Completing the square for a sech-type well in three-dimensional hyperbolic space

(a) A particle in three-dimensional hyperbolic space of curvature −1 has H = −∇² + V with V = −60 sech²r + 2 sech⁴r (ħ²/2m = 1), where r is the distance from a fixed point. E₀ is its lowest energy. Bound E₀ from below by factorizing H, and from above by a trial state.
(b) As in (a), with V = −60 sech²r + 10 sech⁴r.
(c) As in (a), with V = −60 sech²r + 16 sech⁴r.

Bounds are rounded outwards (lower ones down, upper ones up). Gaps, and the percentages by which bounds miss, come from the rounded numbers as printed.

(a) The ground state has no node, so work among radial states. Here ∇²ψ = ψ″ + 2ψ′ coth r, with weight sinh²r. Put y = sech²r ∈ (0, 1], so that y′ = −2y tanh r, tanh²r = 1 − y and V = 2y² − 60y.

For real W(r), integrating ‖ψ′ + Wψ‖² by parts gives H = A†A + U, with A = d/dr + W and U = V + div W − W², where div W = W′ + 2W coth r. As A†A ≥ 0, E₀ ≥ inf U, and a number lies under U if the difference can be written with no negative term.

With W = a tanh r, U = 2a − a² + (a² + a − 60)y + 2y², and inf U is largest near a = 7.05. For W = (106/15) tanh r,
  div W = 212/15 + 106y/15 and W² = 11236/225 − 11236y/225
  U = −8056/225 − 674y/225 + 2y²
  U + 66473/1800 = 9/8 − 674y/225 + 2y² = 2(y − 3/4)² + y/225 ≥ 0
so E₀ ≥ −66473/1800 > −36.9295.

Upper bound. The mean energy of any trial state is at least E₀. The state ψ = (sech r)^a has ⟨yⁿ⁺¹⟩/⟨yⁿ⟩ = 2(a + n − 1)/(2a + 2n + 1), and kinetic energy 3a²/(2a + 1). So ⟨H⟩ = 3a²/(2a + 1) − 120(a − 1)/(2a + 1) + 8a(a − 1)/((2a + 1)(2a + 3)), which has a minimum near a = 7.07, and a = 71/10 gives E₀ ≤ 15123/1520 − 915/19 + 4331/3268 < −36.8832.

So −36.9295 ≤ E₀ ≤ −36.8832, a gap of 0.22% of the zero-point energy (21.1). Numerically (uncertified) E₀ ≈ −36.88348. On the same scale the lower bound misses it by 0.22%, and the upper by 0.0013%. In the numerical state, ⟨A†A⟩ makes up under 1% of E₀ + 66473/1800 and ⟨U + 66473/1800⟩ the rest.

(b) Put y = sech²r ∈ (0, 1], so that y′ = −2y tanh r, tanh²r = 1 − y and V = 10y² − 60y.

With W = a tanh r, U = 2a − a² + (a² + a − 60)y + 10y², and inf U is largest near a = 6.19. For W = (31/5) tanh r,
  div W = 62/5 + 31y/5 and W² = 961/25 − 961y/25
  U = −651/25 − 384y/25 + 10y²
  U + 1597/50 = 59/10 − 384y/25 + 10y² = 10(y − 96/125)² + 11/6250 ≥ 0
so E₀ ≥ −1597/50 = −31.94.

Upper bound. The state ψ = (sech r)^a has ⟨yⁿ⁺¹⟩/⟨yⁿ⟩ = 2(a + n − 1)/(2a + 2n + 1), and kinetic energy 3a²/(2a + 1). So ⟨H⟩ = 3a²/(2a + 1) − 120(a − 1)/(2a + 1) + 40a(a − 1)/((2a + 1)(2a + 3)), which has a minimum near a = 6.30, and a = 25/4 gives E₀ ≤ 625/72 − 140/3 + 1750/279 = −7865/248 < −31.7137.

So −31.9400 ≤ E₀ ≤ −31.7137, a gap of 1.2% of the zero-point energy (18.3). Numerically (uncertified) E₀ ≈ −31.71649. On the same scale the lower bound misses it by 1.2%, and the upper by 0.015%. In the numerical state, ⟨A†A⟩ makes up 2% of E₀ + 1597/50 and ⟨U + 1597/50⟩ the other 98%.

(c) Put y = sech²r ∈ (0, 1], so that y′ = −2y tanh r, tanh²r = 1 − y and V = 16y² − 60y.

With W = a tanh r, U = 2a − a² + (a² + a − 60)y + 16y², and inf U is largest near a = 5.52. For W = (11/2) tanh r,
  div W = 11 + 11y/2 and W² = 121/4 − 121y/4
  U = −77/4 − 97y/4 + 16y²
  U + 569/20 = 46/5 − 97y/4 + 16y² = 16(y − 97/128)² + 59/5120 ≥ 0
so E₀ ≥ −569/20 = −28.45.

Upper bound. The state ψ = (sech r)^a has ⟨yⁿ⁺¹⟩/⟨yⁿ⟩ = 2(a + n − 1)/(2a + 2n + 1), and kinetic energy 3a²/(2a + 1). So ⟨H⟩ = 3a²/(2a + 1) − 120(a − 1)/(2a + 1) + 64a(a − 1)/((2a + 1)(2a + 3)), which has a minimum near a = 5.71, and a = 23/4 gives E₀ ≤ 1587/200 − 228/5 + 6992/725 < −28.0208.

So −28.4500 ≤ E₀ ≤ −28.0208, a gap of 2.7% of the zero-point energy (16.0). Numerically (uncertified) E₀ ≈ −28.02903. On the same scale the lower bound misses it by 2.6%, and the upper by 0.051%. In the numerical state, ⟨A†A⟩ makes up 4% of E₀ + 569/20 and ⟨U + 569/20⟩ the other 96%.